One electron on the bare nuclei of C₅H₄FN (SMILES Fc1cccnc1)

The 11 nuclei of C₅H₄FN are fixed by this idealized Z-matrix, in bohr and degrees:
F1
C2 F1 2.55
C3 C2 2.6 F1 120
C4 C3 2.65 C2 119 F1 180
C5 C4 2.6 C3 118 C2 0
N6 C5 2.55 C4 124 C3 0
C7 N6 2.55 C5 116 C4 0
H8 C3 2.05 C2 120 F1 0
H9 C4 2.05 C3 121 C2 180
H10 C5 2.05 C4 121 C3 180
H11 C7 2.05 C2 121 F1 0
One nonrelativistic electron in ℝ³ has H = −½Δ − Σ Zᵢ/rᵢ in atomic units. We enclose the deepest levels of this ion, C₅H₄FN⁴⁹⁺.

Bounds are rounded outwards (lower ones down, upper ones up). Percentages come from the printed numbers.

Near a nucleus Z, the other 10 attract by Φ + U₁ + U₂ + …, where the multipole Uₗ has the angular mean square (Mₗrˡ)²/(2l+1), so M₁ is the field. Its 1s level should be near e = −Z²/2 − Φ. Distances are shown rounded, but all sums use them unrounded.
F1: Φ = 6/2.55 + 6/4.46 + 6/6.86 + 6/7.68 + 7/6.86 + 6/4.48 + 1/4.92 + 1/8.55 + 1/9.73 + 1/4.99 ≈ 8.338, so e ≈ −48.838. The fields, 0.92 from C2, 0.30 from C3, 0.30 from C7, 0.15 from N6 and 6 more, combine to M₁ = 1.88; M₂ = 0.497 and M₃ = 0.157.
C2: Φ = 9/2.55 + 6/2.6 + 6/4.52 + 6/5.13 + 7/4.54 + 6/2.59 + 2×1/4.04 + 1/6.40 + 1/7.18 ≈ 12.984, so e ≈ −30.984. The fields, 1.4 from F1, 0.90 from C7, 0.89 from C3, 0.34 from N6 and 6 more, combine to M₁ = 0.351; M₂ = 0.771 and M₃ = 0.373.
C3: Φ = 9/4.46 + 6/2.6 + 6/2.65 + 6/4.50 + 7/5.27 + 6/4.46 + 1/2.05 + 1/4.10 + 1/6.39 + 1/6.34 ≈ 11.641, so e ≈ −29.641. The fields, 0.89 from C2, 0.85 from C4, 0.45 from F1, 0.30 from C7 and 6 more, combine to M₁ = 1.53; M₂ = 0.570 and M₃ = 0.248.
C4: Φ = 9/6.86 + 6/4.52 + 6/2.65 + 6/2.6 + 7/4.55 + 6/5.12 + 1/4.10 + 1/2.05 + 1/4.06 + 1/7.17 ≈ 11.038, so e ≈ −29.038. The fields, 0.89 from C5, 0.85 from C3, 0.34 from N6, 0.29 from C2 and 6 more, combine to M₁ = 1.61; M₂ = 0.520 and M₃ = 0.250.
C5: Φ = 9/7.68 + 6/5.13 + 6/4.50 + 6/2.6 + 7/2.55 + 6/4.33 + 1/6.38 + 1/4.06 + 1/2.05 + 1/6.14 ≈ 11.168, so e ≈ −29.168. The fields, 1.1 from N6, 0.89 from C4, 0.32 from C7, 0.30 from C3 and 6 more, combine to M₁ = 1.64; M₂ = 0.580 and M₃ = 0.281.
N6: Φ = 9/6.86 + 6/4.54 + 6/5.27 + 6/4.55 + 2×6/2.55 + 1/7.32 + 1/6.39 + 1/3.89 + 1/3.88 ≈ 10.604, so e ≈ −35.104. The fields, 0.92 from C5, 0.92 from C7, 0.29 from C2, 0.29 from C4 and 6 more, combine to M₁ = 1.89; M₂ = 0.523 and M₃ = 0.248.
C7: Φ = 9/4.48 + 6/2.59 + 6/4.46 + 6/5.12 + 6/4.33 + 7/2.55 + 1/6.33 + 1/7.17 + 1/6.15 + 1/2.05 ≈ 11.926, so e ≈ −29.926. The fields, 1.1 from N6, 0.90 from C2, 0.45 from F1, 0.32 from C5 and 6 more, combine to M₁ = 1.52; M₂ = 0.649 and M₃ = 0.284.

Cutting space into disjoint balls and their exterior, with Neumann conditions, lowers every level. For a nucleus alone in a ball of radius d, the slopes of hydrogen's regular s and p solutions at Zd give floors, in units of Z²: F (d = 1.1) has its first two levels above −0.501×81 and −0.142×81; N (d = 0.8) has its first two levels above −0.503×49 and −0.181×49; C (d = 0.8) has its first two levels above −0.509×36 and −0.193×36; H (d = 0.6) has no level under −2.557. In C2's ball the others attract by at most Σ Z/(distance − 0.8) ≈ 9/1.75 + 6/1.8 + 6/3.72 + 6/4.33 + 7/3.74 + 6/1.79 + 2×1/3.24 + 1/5.60 + 1/6.38, which rounds up to 17.7. The exterior's potential is harmonic, so it is lowest on some ball's surface. For each ball, here are that attraction, the floors under its first two levels, and the floor under the potential on its surface.
ball | others | first | second | surface
F1 | 11.7 | −52.3 | −23.3 | −19.9
C2 | 17.7 | −36.1 | −24.7 | −25.2
C3 | 15.4 | −33.8 | −22.4 | −22.9
C4 | 14.5 | −32.9 | −21.5 | −22.0
C5 | 14.9 | −33.3 | −21.9 | −22.4
N6 | 13.9 | −38.6 | −22.8 | −22.7
C7 | 15.9 | −34.3 | −22.9 | −23.4
H11 (the worst H) | 13.5 | −16.1 | – | −15.2
So at most 7 levels lie under ρ = −25.2, set by C2's surface, and the ground energy is at least −52.3, against −1250 for the united atom.

With that count, Temple's lower bound lies about σ²/(−25.2 − e) under the energy of a trial function with variance σ². A plain 1s has σ² ≈ M₁²/Z² + 9M₂²/2Z⁴ + 45M₃²/Z⁶. The factor 1 + Σ Uₗ(1/(lZ²) + r/((l+1)Z)), over l ≤ L, cancels those multipoles and gains about 9M₁²/4Z⁴ + 15M₂²/2Z⁶ + 525M₃²/8Z⁸.
F1: σ² ≈ 1.88²/81 + 0.497²/1458 + 0.157²/11810 ≈ 0.044, and with every remainder bounded it is at most 0.044, costing 0.044/23.6 = 0.0019. Polarizing gains 0.0012 + 3.5×10⁻⁶ + 3.8×10⁻⁸, and leaves σ² ≤ 0.00024, 1.5×10⁻⁵, 1.2×10⁻⁵ for L = 1, 2, 3.
C2: σ² ≈ 0.351²/36 + 0.771²/288 + 0.373²/1037 ≈ 0.0056, and with every remainder bounded it is at most 0.0058, costing 0.0058/5.78 = 0.0010. Polarizing gains 0.00021 + 9.6×10⁻⁵ + 5.4×10⁻⁶, and leaves σ² ≤ 0.0024, 0.00017, 1.5×10⁻⁵ for L = 1, 2, 3.
C3: σ² ≈ 1.53²/36 + 0.570²/288 + 0.248²/1037 ≈ 0.066, and with every remainder bounded it is at most 0.067, costing 0.067/4.44 = 0.015. Polarizing gains 0.0041 + 5.2×10⁻⁵ + 2.4×10⁻⁶, and leaves σ² ≤ 0.0016, 0.00024, 0.00016 for L = 1, 2, 3.
C4: σ² ≈ 1.61²/36 + 0.520²/288 + 0.250²/1037 ≈ 0.073, and with every remainder bounded it is at most 0.074, costing 0.074/3.84 = 0.019. Polarizing gains 0.0045 + 4.3×10⁻⁵ + 2.4×10⁻⁶, and leaves σ² ≤ 0.0014, 0.00026, 0.00018 for L = 1, 2, 3.
C5: σ² ≈ 1.64²/36 + 0.580²/288 + 0.281²/1037 ≈ 0.076, and with every remainder bounded it is at most 0.077, costing 0.077/3.97 = 0.019. Polarizing gains 0.0047 + 5.4×10⁻⁵ + 3.1×10⁻⁶, and leaves σ² ≤ 0.0017, 0.00031, 0.00020 for L = 1, 2, 3.
N6: σ² ≈ 1.89²/49 + 0.523²/534 + 0.248²/2614 ≈ 0.073, and with every remainder bounded it is at most 0.074, costing 0.074/9.90 = 0.0075. Polarizing gains 0.0033 + 1.7×10⁻⁵ + 7.0×10⁻⁷, and leaves σ² ≤ 0.00068, 0.00012, 8.6×10⁻⁵ for L = 1, 2, 3.
C7: σ² ≈ 1.52²/36 + 0.649²/288 + 0.284²/1037 ≈ 0.066, and with every remainder bounded it is at most 0.067, costing 0.067/4.73 = 0.014. Polarizing gains 0.0040 + 6.8×10⁻⁵ + 3.2×10⁻⁶, and leaves σ² ≤ 0.0019, 0.00027, 0.00016 for L = 1, 2, 3.

Lehmann's method treats the 7 functions together: if (H−λ)(H−ρ) is negative on the span of m of them, m levels lie between λ and ρ. Terms between sites are bounded by Cauchy–Schwarz. This and Ritz's upper bounds take 1.0 s of interval arithmetic. The table has each level's enclosure without polarization, its widths before rounding as L grows, and the best enclosure.
level | near | L=0 | widths at L=1, 2, 3 | best | width/Φ
1 | F1 | [−48.8395, −48.8375] | 1×10⁻⁵, 5×10⁻⁷, 4×10⁻⁷ | [−48.8388079, −48.8388074] | 6×10⁻⁶%
2 | N6 | [−35.1115, −35.1040] | 7×10⁻⁵, 1×10⁻⁵, 8×10⁻⁶ | [−35.107398, −35.107389] | 8×10⁻⁵%
3 | C2 | [−30.98478, −30.98377] | 0.0004, 3×10⁻⁵, 4×10⁻⁶ | [−30.984096, −30.984091] | 4×10⁻⁵%
4 | C7 | [−29.940, −29.925] | 0.0004, 5×10⁻⁵, 3×10⁻⁵ | [−29.92978, −29.92973] | 0.0004%
5 | C3 | [−29.657, −29.641] | 0.0003, 5×10⁻⁵, 3×10⁻⁵ | [−29.64545, −29.64541] | 0.0003%
6 | C5 | [−29.188, −29.168] | 0.0004, 8×10⁻⁵, 6×10⁻⁵ | [−29.17317, −29.17310] | 0.0006%
7 | C4 | [−29.057, −29.037] | 0.0004, 7×10⁻⁵, 5×10⁻⁵ | [−29.04217, −29.04210] | 0.0006%

The C levels spread over at least 1.94, from C2 up to C4. To more digits C5's e is in [−29.1683433, −29.1683432], so level 6 lies between 0.00475 and 0.00483 below it. The balls' −52.3 was 7.1% too low.